Closed walks for free fermions on a Möbius ladder of four rungs

Each site has one fermion mode, and the number of particles is free. Enclose the lowest eigenvalue E₀ of
  (a) H = (−2c₁†c₂ − 3c₁†c₅ − 2c₁†c₈ − 2c₂†c₃ − 3c₂†c₆ − 2c₃†c₄ − 3c₃†c₇ − 2c₄†c₅ − 3c₄†c₈ − 2c₅†c₆ − 2c₆†c₇ − 2c₇†c₈ + h.c.)
  (b) H = (−2c₁†c₂ − c₁†c₅ − 2c₁†c₈ − 2c₂†c₃ − c₂†c₆ − 2c₃†c₄ − c₃†c₇ − 2c₄†c₅ − c₄†c₈ − 2c₅†c₆ − 2c₆†c₇ − 2c₇†c₈ + h.c.)
  (c) H = (−c₁†c₂ − 3c₁†c₅ − c₁†c₈ − c₂†c₃ − 3c₂†c₆ − c₃†c₄ − 3c₃†c₇ − c₄†c₅ − 3c₄†c₈ − c₅†c₆ − c₆†c₇ − c₇†c₈ + h.c.)

Bounds, including intermediate ones, are rounded outwards (lower ones down, upper ones up). Percentages come from the rounded numbers as printed.

(a) Let T be the one-particle matrix. Filling its negative levels gives E₀ = (tr T − S)/2, with S = tr |T|. S is bounded through the traces of powers of T, which are sums over closed walks. Here tr T = 0. Applied to each site's unit vector, T, T² and T³ give
  site 1 (and 2, 3, 4, 5, 6, 7, 8, in another order): (0, −2, 0, 0, −3, 0, 0, −2), (17, 0, 4, 12, 0, 12, 4, 0), (0, −78, −36, −8, −99, −8, −36, −78)
Their squared norms add up to tr T² = 8·17 = 136, tr T⁴ = 8·609 = 4872 and tr T⁶ = 8·24689 = 197512. By Hölder's inequality, √((tr T²)³/tr T⁴) ≤ S ≤ √(n tr T²) for n sites. That is √(136³/4872) ≤ S ≤ √(8·136), or 22.7224 ≤ S ≤ 32.9849.

By the rows' sums of absolute values, every level has a size x between 0 and 7. Sum over the levels a polynomial that is nonnegative there, and whose only odd power is x:
  (2x − 5)²(7 − x)(x + 12) = −4x⁴ + 411x² − 1805x + 2100, so S ≤ (−4·4872 + 411·136 + 2100·8)/1805 ≤ 29.4782
  (x² − 8x + 11)²(x² + 16x + 75) = x⁶ − 95x⁴ + 3755x² − 11264x + 9075, so S ≤ (197512 − 95·4872 + 3755·136 + 9075·8)/11264 = 621/22 ≤ 28.2273
Finally, E₀ = −S/2.

Hence −14.1137 ≤ E₀ ≤ −11.3612, a gap of 24% of the upper bound's depth below the spectrum's mean (at 0). Numerically (uncertified) E₀ ≈ −13.0000, so the upper bound has 60% of the slack.

(b) Here tr T = 0. Applied to each site's unit vector, T, T² and T³ give
  site 1 (and 2, 3, 4, 5, 6, 7, 8): (0, −2, 0, 0, −1, 0, 0, −2), (9, 0, 4, 4, 0, 4, 4, 0), (0, −30, −12, −8, −25, −8, −12, −30)
So tr T² = 8·9 = 72, tr T⁴ = 8·145 = 1160 and tr T⁶ = 8·2841 = 22728. By Hölder's inequality, √(72³/1160) ≤ S ≤ √(8·72), or 17.9378 ≤ S ≤ 24.

Now x ≤ 5:
  (x − 2)²(5 − x)(x + 9) = −x⁴ + 57x² − 196x + 180, so S ≤ (−1160 + 57·72 + 180·8)/196 = 1096/49 ≤ 22.3674
  (x² − 6x + 7)²(x² + 12x + 43) = x⁶ − 51x⁴ + 1191x² − 3024x + 2107, so S ≤ (22728 − 51·1160 + 1191·72 + 2107·8)/3024 = 4136/189 ≤ 21.8836
  x(x − 3)²(5 − x)(11x² + 121x + 384) = −11x⁶ + 518x⁴ − 9531x² + 17280x, so S ≥ (11·22728 − 518·1160 + 9531·72)/17280 = 524/27 ≥ 19.4074
Finally, E₀ = −S/2.

Hence −10.9418 ≤ E₀ ≤ −9.7037, a gap of 13% of the upper bound's depth below the spectrum's mean (at 0). Numerically E₀ ≈ −10.6569, so the upper bound has 77% of the slack.

(c) Here tr T = 0. Applied to each site's unit vector, T, T² and T³ give
  site 1 (and 2, 3, 4, 5, 6, 7, 8): (0, −1, 0, 0, −3, 0, 0, −1), (11, 0, 1, 6, 0, 6, 1, 0), (0, −30, −9, −1, −45, −1, −9, −30)
So tr T² = 8·11 = 88, tr T⁴ = 8·195 = 1560 and tr T⁶ = 8·3989 = 31912. By Hölder's inequality, √(88³/1560) ≤ S ≤ √(8·88), or 20.9007 ≤ S ≤ 26.5330.

Now x ≤ 5:
  (2x − 5)²(5 − x)(x + 10) = −4x⁴ + 275x² − 1125x + 1250, so S ≤ (−4·1560 + 275·88 + 1250·8)/1125 = 1864/75 ≤ 24.8534
  (x² − 7x + 10)²(x² + 14x + 59) = x⁶ − 68x⁴ + 2211x² − 6860x + 5900, so S ≤ (31912 − 68·1560 + 2211·88 + 5900·8)/6860 = 8380/343 ≤ 24.4315
Finally, E₀ = −S/2.

Hence −12.2158 ≤ E₀ ≤ −10.4503, a gap of 17% of the upper bound's depth below the spectrum's mean (at 0). Numerically E₀ ≈ −12.0000, so the upper bound has 88% of the slack.